Rydberg blockade on a king's graph with vacancies (46 atoms), at detuning Δ = 2

46 atoms sit on a square grid of spacing 1 (dots are empty):
  .  1  2  3  4  .  5  .
  6  .  .  7  8  9  .  .
 10 11 12 13 14 15 16 17
  . 18 19 20 21 22  .  .
  .  . 23 24 25 26 27 28
 29 30 31 32 33 34 35  .
  .  . 36 37 38 39 40  .
  . 41  . 42 43 44 45 46
A radius of 1.6 blockades 123 pairs. No such pair may be doubly excited. In units of half the Rabi frequency, H = −Σ σˣᵢ − Δk on the allowed configurations, where k counts excited atoms and Δ = 2. Bound the lowest energy E₀.

Bounds, including those on Hψ/ψ, ⟨k⟩ and the cliques' levels, are rounded outwards (lower ones down, upper ones up). Widths come from the printed bounds.

Keeping the blockade only inside the cliques {1,6}, {2}, {3,4,7,8}, {5,9}, {10,11,18}, {12,13,19,20}, {14,15,21,22}, {16,17}, {23,24,31,32}, {25,26,33,34}, {27,28,35}, {29,30}, {36,41}, {37,38,42,43}, {39,40,44,45}, {46} enlarges the space, which can only lower the energy. Each clique is then a superatom whose drive grows as √size, with lowest level −(2 + √(4 + 4×4))/2 > −3.237, −(2 + √(4 + 4×3))/2 = −3, −(2 + √(4 + 4×2))/2 > −2.733 and −(2 + √(4 + 4×1))/2 > −2.415, so E₀ ≥ −7×3.237 − 2×3 − 5×2.733 − 2×2.415 = −47.154. Keeping it inside the larger parts {1…23} and {24…46}, with 7572 and 6372 states, certified diagonalization gives E₀ ≥ −21.105 − 20.864 = −41.969.

Off-diagonal elements are ≤ 0, so E₀ ≥ min Hψ/ψ for any ψ > 0 (Barta). The N(k) configurations with k excitations leave at most F(k) atoms free to be excited. Take ψ = 0.95ᵏ. Then Hψ/ψ (last column) is lowest for an excited set that leaves the most free:
k | N | F | −k/0.95 − 2k − 0.95F ≥
0 | 1 | 46 | −43.7
1 | 46 | 44 | −44.86
2 | 912 | 42 | −46.01
3 | 10,321 | 40 | −47.16
4 | 74,459 | 38 | −48.32
5 | 362,324 | 35 | −48.52
6 | 1,227,472 | 32 | −48.72
7 | 2,946,122 | 29 | −48.92
8 | 5,048,287 | 26 | −49.13
9 | 6,172,217 | 23 | −49.33
10 | 5,336,286 | 20 | −49.53
11 | 3,200,531 | 17 | −49.73
12 | 1,288,102 | 13 | −48.99
13 | 329,042 | 10 | −49.19
14 | 48,369 | 7 | −49.39
15 | 3345 | 4 | −49.59
16 | 60 | 0 | −48.85
So this ψ gives E₀ ≥ −49.73. From above, ψ = 1.7ᵏ weights the rows by N×2.89ᵏ, mostly k = 8 (1.5%), k = 9 (5.3%), k = 10 (13.3%), k = 11 (23.0%), k = 12 (26.7%), k = 13 (19.7%), k = 14 (8.4%) and k = 15 (1.7%). The unrounded weights give ⟨k⟩ ≥ 11.686, so E₀ ≤ −(2 + 2/1.7)⟨k⟩ ≤ −37.12.

Now let ψ be any function of k. Barta gives E₀ ≥ −49.33 if every ratio r(k) = ψ(k+1)/ψ(k) has F(k)r(k) ≤ 49.33 − 2k − k/r(k−1). Rounding each down:
  r(0) = 49.33/46 → 1.0723
  r(1) = (49.33 − 2 − 1/1.0723)/44 → 1.0544
  r(2) = (49.33 − 4 − 2/1.0544)/42 → 1.0341
  r(3) = (49.33 − 6 − 3/1.0341)/40 → 1.0107
  then 0.9834, 0.9784, 0.9749, 0.9706, 0.9649, 0.9566, 0.9438, 0.922, 0.9472, 0.9605, 0.9648, 0.9456
and finally 49.33 − 32 − 16/0.9456 ≈ 0.41 ≥ 0. This is a tridiagonal eigenproblem with squared off-diagonals (k+1)F(k) = 46, 88, 126, 160, 190, 210, 224, 232, 234, 230, 220, 204, 169, 140, 105, 64. Rayleigh's upper bound replaces F(k) by its mean (k+1)N(k+1)/N(k), giving 46, 79.3, 102, 115, 122, 122, 118, 110, 99.0, 86.5, 72.6, 58.0, 43.2, 28.8, 15.6, 4.59.

Barta's and Rayleigh's bounds, each optimized separately, with parameters counted after symmetry and widths relative to the 5.23 that driving provably gains below −32:
  ψ(k), from the two tridiagonal eigenvalues (16 parameters): [−49.33, −37.23], 231%
The larger parts do better from below, and narrow that to [−41.969, −37.23], 91%.

Elsewhere ψ(k) gives [−10.33, −8.92] at Δ = −4, [−28.84, −20.54] at Δ = 0 and [−323.12, −320.23] at Δ = 20. For large Δ the ends approach −16Δ − 64/Δ and −16Δ − 4.59/Δ.